Closing an energy window from both sides: 6 electrons in 6 orbitals of the molecule C[SiH]=NS with its C–Si–N–S dihedral at 20°

The molecule CH₅NSSi (SMILES C[SiH]=NS), turned about its Si–N bond so that the dihedral C–Si–N–S is 20° (from 0°). Bond lengths in Å: C–Si 1.89; Si–N 1.62; Si–H8 1.45. We keep 6 electrons in 6 localized RHF/6-31G orbitals, and freeze the other 42. Filled in the mean field: 1 = σ(C–Si), 2 = σ(Si–H8), 3 = π(Si–N). Empty: 4 = π*(Si–N), 5 = σ*(C–Si), 6 = σ*(Si–H8).

H = Σ h_pq E_pq + ½ Σ (pq|rs)(E_pq E_rs − δ_qr E_ps), where E_pq = a_p†a_q + b_p†b_q, and a and b annihilate up and down electrons. Our bounds are for this finite model, defined by these rounded integrals, with h_pq = h_qp, (pq|rs) = (qp|rs) = (rs|pq) and all others zero. Repulsion integrals under 10 were replaced by their mean field. All energies are in millihartree.
h11 = −2229, h22 = −2219, h33 = −1837, h44 = −1653, h55 = −1556, h66 = −1555, h12 = −94, h13 = −1, h15 = 106, h16 = −44, h23 = 14, h25 = 41, h26 = −85, h34 = −65, h45 = −6, h46 = −8, h56 = 81
(11|11) = 573, (11|22) = 273, (11|33) = 235, (11|44) = 288, (11|55) = 477, (11|66) = 292, (22|22) = 571, (22|33) = 254, (22|44) = 295, (22|55) = 277, (22|66) = 512, (33|33) = 471, (33|44) = 386, (33|55) = 270, (33|66) = 274, (44|44) = 372, (44|55) = 302, (44|66) = 306, (55|55) = 441, (55|66) = 295, (66|66) = 496
(14|14) = 15, (15|15) = 109, (16|16) = 17, (24|24) = 22, (25|25) = 14, (26|26) = 124, (34|34) = 118, (45|45) = 20, (46|46) = 21, (56|56) = 19
(11|12) = 12, (11|15) = 63, (11|16) = −24, (11|25) = −33, (11|26) = 46, (11|34) = 50, (11|56) = −28, (22|15) = −44, (22|16) = 43, (22|25) = 15, (22|26) = −77, (22|34) = 46, (22|56) = −16, (33|15) = −41, (33|26) = 35, (33|34) = −115, (33|56) = 25, (44|12) = 10, (44|15) = −42, (44|26) = 42, (44|34) = −40, (55|15) = 47, (55|16) = −20, (55|25) = −20, (55|26) = 43, (55|34) = 27, (55|56) = −14, (66|15) = −42, (66|16) = 34, (66|25) = 11, (66|26) = −74, (66|34) = 34, (66|56) = −10
(12|15) = −10, (12|26) = 18, (14|24) = 11, (14|45) = −16, (14|46) = 10, (15|16) = −17, (15|26) = −10, (15|56) = −16, (16|26) = −11, (23|24) = 13, (23|46) = 11, (24|36) = 11, (24|45) = −10, (24|46) = 19, (25|26) = −12, (25|56) = 11, (34|56) = −15, (36|46) = 11

We want a narrow window on the energy E of the lowest singlet. Is the lower bound or the trial state more at fault? The variational 2-RDM (two-electron reduced density matrix) lower bound, or bootstrap, is a semidefinite program. Its unknowns are the one- and two-body moments (expectation values), and it minimizes ⟨H⟩ under conditions that the true state meets. The moments that it finds, the minimizer, need not be those of any state. They can be taken real, and averaged over spin rotations. We start with the sum rules ⟨N⟩ = 6, ⟨E_pq N⟩ = 6⟨E_pq⟩ and ⟨S²⟩ = 0, and with ⟨O†O⟩ ≥ 0 for every O that removes two electrons (the P condition), adds two (Q) or moves one (G). At each step we try further conditions, going on to larger ones, up to a limit, if none gains much. We shortlist them by their results, and from that list keep the cheapest that gains at least half as much as the best. We then try some larger trial states, and take the smallest that would gain more than that condition did. As if full CI were out of reach, we allow at most 148 coefficients.

For orbital 1, say, α1 = a1†a1, β1 = b1†b1, α1′ = 1 − α1, n1 = E11, m1 = 2 − n1, S1 is its spin, and z1, s1 and d1 project on zero, single and double occupation. A configuration lists the number of electrons in each orbital. The upper bound comes from a cheap configuration-interaction (CI) trial state, here CI in the configurations 222000, 220200, 202002 and 022020, at −7949.143. Its main configurations, with their weights rounded down, are 222000 95.1%, 220200 3.5%, 202002 0.72%, 022020 0.59%. We start from the minimizer's likeliest configuration, and add others, now and later, in order of their gains in perturbation theory. Numbers are computed in floating point unless they are called proved. Proved bounds are rounded outwards. Unproved energies and gains can be off by 1 in their last digit, as we round them so that they add up. Working uses the printed numbers, an expectation value given without working uses the unrounded moments, and a 0 may be a small number rounded.

Step 1. P, Q and G give −7959.364, which leaves a gap of 10.221. We show a few of the moments, rounded, in units of 10⁻⁴. We mostly pick ones that differ a lot from the trial state's, or that a test below depends on.
moment | meaning | trial state | minimizer
d4 | π*(Si–N) doubly occupied | 352 | 459
n4 | electrons in π*(Si–N) | 705 | 955
m1n4 | holes in σ(C–Si) times electrons in π*(Si–N) | 0 | 275
m1n5 | holes in σ(C–Si) times electrons in σ*(C–Si) | 236 | 358
m1n6 | holes in σ(C–Si) times electrons in σ*(Si–H8) | 0 | 106
E43² | a pair from π(Si–N) to π*(Si–N) | −3663 | −4066
E32E64 | electrons from σ(Si–H8) to π(Si–N) and from π*(Si–N) to σ*(Si–H8) | 0 | −231
Against the trial state, the minimizer changes the terms of H that move no electrons by +17.04. Among the others, it saves most on moving a pair from π(Si–N) to π*(Si–N) (−4.76), then a pair from σ(Si–H8) to σ*(Si–H8) (−3.79), then a pair from σ(C–Si) to σ*(C–Si) (−3.29).
With K = n4 + n5 + n6 electrons excited, ⟨K(K − 1)⟩/⟨K⟩ would be 1 for double excitations alone. It is 1.00 in the trial state and 1.74 in the minimizer, whose excitations come in larger bunches.

Erdahl's T1 condition is ⟨O†O + OO†⟩ ≥ 0 for any sum O of products of three annihilators. The three-body terms cancel. T2 is like T1, but for products of a creator followed by two annihilators. The negative eigenvalues of the whole T1 matrix, over spin orbitals, add up to −1427 in those units, with most weight on products of the orbitals 236 (11%), 145 (11%), 246 (7%) and 234 (6%). Those of T2 add up to −6775, led by 4†35 (4%), 3†14 (4%), 4†26 (4%) and 3†15 (3%).

To find the numbered tests, we scan thousands of simple inequalities at the minimizer, and pick a few that it breaks, favouring short ones with a large estimated gain.

(1) This tests the amplitude for moving two electrons from σ(Si–H8) and π*(Si–N) to π(Si–N) and σ*(Si–H8) with the T2 operators u = b4†a3a4 and v = b6†a2a4, writing (u,v) for ⟨u†v + vu†⟩.
(u,u) = ⟨α3α4β4′ + α3′α4′β4⟩ = ⟨α4 − α3′α4 + α3′β4 − α4β4⟩ = 477 − 469 + 451 − 459 = 0
(v,v) = ⟨α2α4β6′ + α2′α4′β6⟩ = ⟨α4 − α2′α4 + α2′β6 − α4β6⟩ = 477 − 54 + 111 − 54 = 480
(u,v) = ⟨−a3†b6†b4a2⟩ = 89
For O = 7u − v, (O,O) = 49(0) + 480 − 14(89) = −766, which is impossible. The trial state gives 425. Mixing in 766/1191 ≈ 64% of the trial state would repair it, so alone it can close at most that much of the gap.

(2) X = β5 + β6 − α1′ takes integer values, so X(X − 1) ≥ 0.
⟨½X(X − 1)⟩ = ⟨α1′ − α1′β5 − α1′β6 + β5β6⟩ = 95 − 89 − 27 + 17 = −4, which is impossible. The trial state gives 0.

T2′ extends T2 by letting each of its two squares add its own single annihilators, on any of the same orbitals, to O. Three sets in braces give the orbitals for each of O's three factors. We can ask that a few orbitals have a positive reduced density matrix, with only the electron numbers and spins that the other orbitals can complete. Its higher moments are new unknowns, shared with any other condition on those orbitals.
A condition's cost is its number of Lagrange multipliers: one for an equation or inequality, and r(r + 1)/2 for each spin block with r rows, which makes 2034 for P, Q and G. Its least eigenvalue is that of its matrix at the current minimizer, in the moments' units, with a row for each distinct product of operators. Its gain is the rise in the bound when we add it and solve again. A density matrix has a row for each allowed state. Higher moments are chosen to make the least eigenvalue as large as possible, even where kept conditions share them.
To search for good orbitals for a type of condition, we estimate the gains of many choices, solve with up to three of the most promising, and list the best. Other candidates may just take the orbitals of a numbered test. In all we solve with 11 conditions, and list 6.
condition | cost | least eigenvalue | gain
(1) alone | 1 | – | 0.419
T2 on {4,6}†{4}{2,3} | 46 | −16 | 0.430
density matrix of {1,5,6} | 105 | −1.5 | 0.334
T2 on {2,5,6}†{3}{3,4,5} | 141 | −30 | 0.800
T2′ on {4,6}†{4}{2,3} | 146 | −16 | 0.430
T1 on {3,4}{3,4}{1,2,5,6} | 146 | −66 | 1.442
We keep T2 on {2,5,6}†{3}{3,4,5}, and the gap falls to 9.421.

We can also lower the upper bound. The trial state has 4 coefficients, one for each spin-adapted configuration, and we try some with more.
trial state | coefficients | fall in energy
the same CI with 221100 and 211101 added | 7 | 2.011
CI with no singly occupied orbital (DOCI) | 20 | 1.830
CISD (up to two electrons moved from 222000) | 55 | 4.721
CISDT (up to three electrons moved from 222000) | 120 | 4.927
We move to the same CI with 221100 and 211101 added, at −7951.154, and the gap falls to 7.410.

Step 2.
moment | meaning | trial state | minimizer
z2 | σ(Si–H8) empty | 73 | 108
m1m3 | holes in σ(C–Si) times holes in π(Si–N) | 0 | 257
m1n4 | holes in σ(C–Si) times electrons in π*(Si–N) | 0 | 276
E51² | a pair from σ(C–Si) to σ*(C–Si) | −1485 | −1789
E62² | a pair from σ(Si–H8) to σ*(Si–H8) | −1657 | −1884
⟨K(K − 1)⟩/⟨K⟩ is 1.73, against 0.97 in the trial state.

The negative eigenvalues of T1 add up to −991, led by 246 (8%), 144 (7%), 126 (7%) and 335 (7%). Those of T2 add up to −5140, led by 3†14 (5%), 4†35 (4%), 4†34 (4%) and 3†26 (4%).

(3) This tests the amplitude for moving two electrons from σ(Si–H8) and π*(Si–N) to π(Si–N) and σ*(Si–H8) with the T2 operators u = b2†a2a6, v = b1†a3a4 and w = b3†a2a4.
(u,u) = ⟨α2β2′α6 + α2′β2α6′⟩ = ⟨α2′ − α2′β2′ − α2′α6 + β2′α6⟩ = 112 − 108 − 101 + 103 = 6
(v,v) = ⟨β1′α3α4 + β1α3′α4′⟩ = ⟨α3′ − β1′α3′ + β1′α4 − α3′α4⟩ = 472 − 66 + 69 − 467 = 8
(w,w) = ⟨α2β3′α4 + α2′β3α4′⟩ = ⟨α2′ − α2′β3′ − α2′α4 + β3′α4⟩ = 112 − 49 − 55 + 449 = 457
(u,v) = 0
(u,w) = ⟨−a6†b3†b2a4⟩ = 78
(v,w) = ⟨−a3†b3†b1a2⟩ = −60
For O = 5u − 3v − w, (O,O) = 25(6) + 9(8) + 457 − 30(0) − 10(78) + 6(−60) = −461, which is impossible. The trial state gives 135. So alone it can close at most 461/596 ≈ 77% of the gap.

Braces limit O to some orbitals. Doublet or quartet limits O to that spin.
We solve with 13 conditions, and list 7.
condition | cost | least eigenvalue | gain
(3) alone | 1 | – | 0.338
(3) with any coefficients | 6 | −14 | 0.351
quartet T1 on {1,2,3,5,6} | 55 | −8.4 | 0.170
T1 on {3}{3,4}{1,2,5,6} | 88 | −20 | 0.494
T1 on {3,4}{3,4}{1,2,5,6} | 146 | −52 | 0.829
T2 on {2,6}†{2,6}{3,4} | 172 | −26 | 0.361
density matrices of {1,2,3} and {2,4,6} | 210 | −2.6 | 0.648
We keep T1 on {3}{3,4}{1,2,5,6}, and the gap falls to 6.916.

trial state | coefficients | fall in energy
the same CI with 022011 and 200202 added | 9 | 1.349
the same CI with 022011, 200202, 020220, 202011, 112002, 202200, 112200 and 112011 added | 16 | 3.303
CISD (up to two electrons moved from 222000) | 55 | 2.710
multireference CISD (up to two electrons moved from 222000 or 220200) | 85 | 4.017
We move to the same CI with 022011 and 200202 added, at −7952.503, and the gap falls to 5.567.

Step 3.
moment | meaning | trial state | minimizer
z1 | σ(C–Si) empty | 66 | 88
m1n4 | holes in σ(C–Si) times electrons in π*(Si–N) | 0 | 268
n4n5 | electrons in π*(Si–N) times electrons in σ*(C–Si) | 0 | 245
E51² | a pair from σ(C–Si) to σ*(C–Si) | −1519 | −1757
E31E32 | electrons from σ(C–Si) to π(Si–N) and from σ(Si–H8) to π(Si–N) | 0 | 123
Against the trial state, the minimizer changes the terms of H that move no electrons by +9.04. Among the others, it saves most on moving a pair from σ(C–Si) to σ*(C–Si) (−2.59), then a pair from π(Si–N) to π*(Si–N) (−1.76), then a pair from σ(Si–H8) to σ*(Si–H8) (−1.24).
⟨K(K − 1)⟩/⟨K⟩ is 1.67, against 1.00 in the trial state.

The negative eigenvalues of T1 add up to −894, led by 144 (8%), 246 (7%), 334 (7%) and 125 (6%). Those of T2 add up to −4635, led by 3†14 (5%), 4†35 (4%), 3†26 (4%) and 4†26 (3%).

(4) This tests the amplitude for moving two electrons from σ(C–Si) and σ(Si–H8) to π(Si–N) with the T2 operators u = b1†a1a3 and v = b3†a1a2.
(u,u) = ⟨α1β1′α3 + α1′β1α3′⟩ = ⟨β1′ − α1′β1′ + α1′α3′ − β1′α3′⟩ = 92 − 88 + 54 − 61 = −3, which is already impossible
(v,v) = ⟨α1α2β3′ + α1′α2′β3⟩ = ⟨β3′ + α1′α2′ − α1′β3′ − α2′β3′⟩ = 475 + 26 − 61 − 46 = 394
(u,v) = ⟨−a3†b3†b1a2⟩ = −61
For O = 8u + v, (O,O) = 64(−3) + 394 + 16(−61) = −774, which is impossible. The trial state gives 416.

(5) The spin of π(Si–N) can couple to σ(C–Si) only while that holds one electron, and S1·S3 is −¾ in a singlet and ¼ in a triplet. So S1·S3 ≥ −¾ s1.
⟨¾ s1 + S1·S3⟩ = ¾(9) + (−10) = −3.25, which is impossible. The trial state gives 0.

We solve with 9 conditions, and list 6.
condition | cost | least eigenvalue | gain
density matrix of {1,3} | 15 | −0.60 | 0.020
T2 on {1,3}†{1}{2,3} | 46 | −12 | 0.161
density matrix of {1,2,4} | 105 | −2.5 | 0.378
T1 on {3,4}{3,4}{1,2,5,6} | 146 | −42 | 0.335
quartet T1 | 210 | −10 | 0.192
T1 on {1,2,3}{1,2,3}{4,5,6} | 423 | −28 | 0.624
We keep the density matrix of {1,2,4}, and the gap falls to 5.189.

trial state | coefficients | fall in energy
the same CI with 020220, 202011, 112002 and 202200 added | 13 | 1.637
CI with a fixed number of electrons in each group of orbitals (2 in {1,5}, 2 in {2,6}, 2 in {3,4}) | 37 | 0.339
multireference CISD (up to two electrons moved from 222000 or 220200) | 85 | 2.668
CI with at most two singly occupied orbitals | 110 | 1.923
We move to the same CI with 020220, 202011, 112002 and 202200 added, at −7954.140, and the gap falls to 3.552.

Step 4.
moment | meaning | trial state | minimizer
m1m3 | holes in σ(C–Si) times holes in π(Si–N) | 11 | 269
m1n4 | holes in σ(C–Si) times electrons in π*(Si–N) | 11 | 306
n4n5 | electrons in π*(Si–N) times electrons in σ*(C–Si) | 11 | 275
E43² | a pair from π(Si–N) to π*(Si–N) | −3974 | −4063
E51² | a pair from σ(C–Si) to σ*(C–Si) | −1609 | −1740
⟨K(K − 1)⟩/⟨K⟩ is 1.68, against 1.02 in the trial state.

The negative eigenvalues of T1 add up to −822, led by 144 (12%), 335 (9%), 236 (8%) and 256 (7%). Those of T2 add up to −4128, led by 3†14 (8%), 4†35 (7%), 4†34 (4%) and 4†26 (3%).

(6) This tests the amplitude for moving a pair from π(Si–N) to π*(Si–N) with the T2 operators u = b1†a3b3, v = b1†a3b4 and w = b1†a4b4.
(u,u) = ⟨β1′α3β3 + β1α3′β3′⟩ = ⟨β1′ − β1′α3′ − β1′β3′ + α3′β3′⟩ = 93 − 68 − 66 + 437 = 396
(v,v) = ⟨β1′α3β4 + β1α3′β4′⟩ = ⟨α3′ − β1′α3′ + β1′β4 − α3′β4⟩ = 468 − 68 + 76 − 449 = 27
(w,w) = ⟨β1′α4β4 + β1α4′β4′⟩ = ⟨1 − β1′ − α4 − β4 + β1′α4 + β1′β4 + α4β4⟩ = 10000 − 93 − 481 − 481 + 76 + 76 + 454 = 9551
(u,v) = ⟨b4†b3β1′ − b4†b3α3′⟩ = 14 − (−78) = 92
(u,w) = ⟨a4†b4†b3a3⟩ = −2031
(v,w) = ⟨−a4†a3 + a4†a3β1′ + a4†a3β4⟩ = −283 + 11 + (−71) = −343
For O = 5u − 2v + w, (O,O) = 25(396) + 4(27) + 9551 − 20(92) + 10(−2031) − 4(−343) = −1219, which is impossible. The trial state gives 1621.

We solve with 11 conditions, and list 7.
condition | cost | least eigenvalue | gain
density matrix of {1,3,4} | 105 | −4.7 | 0.216
(6) for every choice of orbitals | 120 | – | 0.064
quartet T1 | 210 | −12 | 0.168
T1 on {1,2,3,4} | 220 | −50 | 0.364
density matrices of {1,3,4}, {2,3,4} and {3,4,5} | 315 | −4.7 | 0.364
T1 on {1,2,3}{1,2,3}{4,5,6} | 423 | −17 | 0.437
T2 on {1,2,4}†{3,4}{2,3,4,6} | 786 | −52 | 0.273
We keep T1 on {1,2,3,4}, and the gap falls to 3.188.

trial state | coefficients | fall in energy
the same CI with 112200 and 022002 added | 15 | 0.369
the same CI with 112200, 022002, 112011 and 002022 added | 18 | 0.631
multireference CISD (up to two electrons moved from 222000 or 220200) | 85 | 1.031
CI with at most two singly occupied orbitals | 110 | 0.286
We move to the same CI with 112200 and 022002 added, at −7954.509, and the gap falls to 2.819.

We stop here, at our limit of four steps.

These four additions cost 554. Leaving out each addition in turn would lose 0.383, 0.607, 0.163 and 0.364. For comparison, with the last trial state, P, Q and G would leave 1.489 with all of T1 at a cost of 2695, or 1.093 with all of T2′ at a cost of 30201.

For the conditions that we kept, the Lagrange multipliers write H as a constant plus terms with nonnegative expectation values (a sum-of-squares certificate, too long to print). Rounding them and the trial state, checking in exact arithmetic and rounding the result outwards proves −7957.329 ≤ E ≤ −7954.508.
Evaluating the certificate in the trial state shows where the remaining gap is, rounded so as to add up: 0.374 in P, 0.383 in Q, 1.249 in G, 0.186 in T2 on {2,5,6}†{3}{3,4,5}, 0.305 in T1 on {3}{3,4}{1,2,5,6}, 0.065 in the density matrix of {1,2,4} and 0.257 in T1 on {1,2,3,4}. Full CI, which is affordable here, gives −7955.569, so 1.060 of the gap is the trial state's own error.